Sums of squares for a spin-½ chain with XXZ, ZXX, YZY and XX terms

Each site n ∈ ℤ has a spin ½, with Pauli matrices Xₙ, Yₙ, Zₙ, and

H = Σₙ [XₙXₙ₊₁Zₙ₊₂ + ZₙXₙ₊₁Xₙ₊₂ − 0.5 YₙZₙ₊₁Yₙ₊₂ + 0.5 XₙXₙ₊₁].

Bound the ground-state energy per site, e, by writing H as a constant plus squares.

Bounds are rounded outwards (lower ones down, upper ones up). Gaps come from the printed numbers.

Term by term, e ≥ −3. Anticommuting terms do better, with a term shared among its translates where that helps: (0.5X₁X₂Z₃ + 0.5X₂X₃Z₄ + 0.5X₃X₄)² = 0.75 and ((1/3)Z₁X₂X₃ − 0.5Y₁Z₂Y₃ + (1/3)Z₂X₃X₄ + (1/3)Z₃X₄X₅)² = 7/12, so e ≥ −√0.75 − √(7/12) ≥ −1.630.

A square A†A has a nonnegative mean, and a Pauli string's lies in [−1, 1]. Write ≃ for equality once summed over translates.
A = 7 − Z₃ + 4X₂X₃ − X₁X₂Z₃ + 3Z₁X₂X₃ + 4Z₂X₃X₄ − 2X₃X₄Z₅ + 3Z₃X₄X₅ has A†A = 105 + 24Z₁ − 14Z₃ + 2X₁X₂ + 56X₂X₃ − 6X₄X₅ − 6Y₁Y₃ − 12Y₃Y₅ − 16Z₂Z₅ − 14X₁X₂Z₃ + 42Z₁X₂X₃ + 56Z₂X₃X₄ − 28X₃X₄Z₅ + 42Z₃X₄X₅ − 16X₂X₄Z₅ − 8X₁Y₂Y₃X₄ − 6X₁X₂X₄X₅ − 12Z₁X₂X₄Z₅ ≃ 105 + 10Z₁ + 52X₁X₂ − 18Y₁Y₃ − 16Z₁Z₄ − 42X₁X₂Z₃ + 140Z₁X₂X₃ − 16X₁X₃Z₄ − 8X₁Y₂Y₃X₄ − 6X₁X₂X₄X₅ − 12Z₁X₂X₄Z₅.
B = 12 − 2Z₃ + 3X₂X₃ + 4X₁X₂Z₃ + 2Z₁X₂X₃ + 5X₂X₃Z₄ + 3X₃X₄Z₅ − 5Y₃Z₄Y₅ + Z₃X₄X₅ has B†B = 237 + 12Z₁ − 48Z₃ + 30Z₄ − 16X₁X₂ + 72X₂X₃ − 4X₄X₅ + 16Y₁Y₃ + 6Y₃Y₅ + 20Z₁Z₄ + 96X₁X₂Z₃ + 48Z₁X₂X₃ + 120X₂X₃Z₄ + 72X₃X₄Z₅ − 120Y₃Z₄Y₅ + 24Z₃X₄X₅ + 18X₂X₄Z₅ + 10X₂Y₃Y₄X₅ + 8X₁X₂X₄X₅ + 12Z₁X₂X₄Z₅ ≃ 237 − 6Z₁ + 52X₁X₂ + 22Y₁Y₃ + 20Z₁Z₄ + 288X₁X₂Z₃ − 120Y₁Z₂Y₃ + 72Z₁X₂X₃ + 18X₁X₃Z₄ + 10X₁Y₂Y₃X₄ + 8X₁X₂X₄X₅ + 12Z₁X₂X₄Z₅.
The summand of H is then ≃ 0.005 A†A + 0.0042 B†B − 1.5204 − 0.0248 Z₁ + 0.0216 X₁X₂ − 0.0024 Y₁Y₃ − 0.004 Z₁Z₄ + 0.0004 X₁X₂Z₃ + 0.004 Y₁Z₂Y₃ − 0.0024 Z₁X₂X₃ + 0.0044 X₁X₃Z₄ − 0.002 X₁Y₂Y₃X₄ − 0.0036 X₁X₂X₄X₅ + 0.0096 Z₁X₂X₄Z₅, so e ≥ −1.5996, after subtracting the sizes of the leftover strings.

Matrix-product states of bond dimension χ give e ≤ −1.243 (χ = 2), −1.305 (χ = 4), −1.314 (χ = 8) and −1.316 (χ = 16 to 32). From its unrounded means, the best has ⟨A†A⟩ = 16.7 and ⟨B†B⟩ = 33.7. With their weights these contribute 0.084 + 0.142 = 0.226 to its excess of about 0.284 over −1.5996, and the leftover strings the rest. The best product state found has −1.125, which puts the correlation energy at about 0.191. Gaps to −1.316 below are fractions of that.

A semidefinite program finds the best squares built from all strings, of limited length, in a window of sites, with leftover terms of H bounded by their size:

most factors | most sites spanned | window | strings | e ≥ | gap | time
1 | 1 | 4 | 13 | −3 | 882% | 0.01 s
1 | 1 | 12 | 37 | −3 | 882% | 0.01 s
2 | 2 | 4 | 40 | −1.829 | 269% | 0.01 s
2 | 2 | 10 | 112 | −1.656 | 178% | 0.08 s
2 | 3 | 6 | 100 | −1.461 | 76% | 0.07 s
3 | 3 | 4 | 112 | −1.589 | 143% | 0.05 s
3 | 3 | 6 | 208 | −1.387 | 37% | 0.4 s
2 | 3 | 10 | 184 | −1.442 | 66% | 0.3 s
3 | 3 | 8 | 304 | −1.368 | 27% | 3 s
3 | 4 | 6 | 397 | −1.374 | 30% | 3 s

So −1.368 ≤ e ≤ −1.316. The lower bound comes from the row (3, 3, 8), by a separate certificate that is not printed.

uncertified mean | best row's optimum | trial state
XₙXₙ₊₁Zₙ₊₂ | −0.475 | −0.451
ZₙXₙ₊₁Xₙ₊₂ | −0.475 | −0.451
YₙZₙ₊₁Yₙ₊₂ | 0.308 | 0.246
XₙXₙ₊₁ | −0.525 | −0.582
Zₙ | 0.385 | 0.432
YₙYₙ₊₂ | 0.246 | 0.212
ZₙZₙ₊₃ | 0.243 | 0.233
XₙXₙ₊₂Zₙ₊₃ | 0.287 | 0.300
XₙYₙ₊₁Yₙ₊₂Xₙ₊₃ | 0.137 | 0.112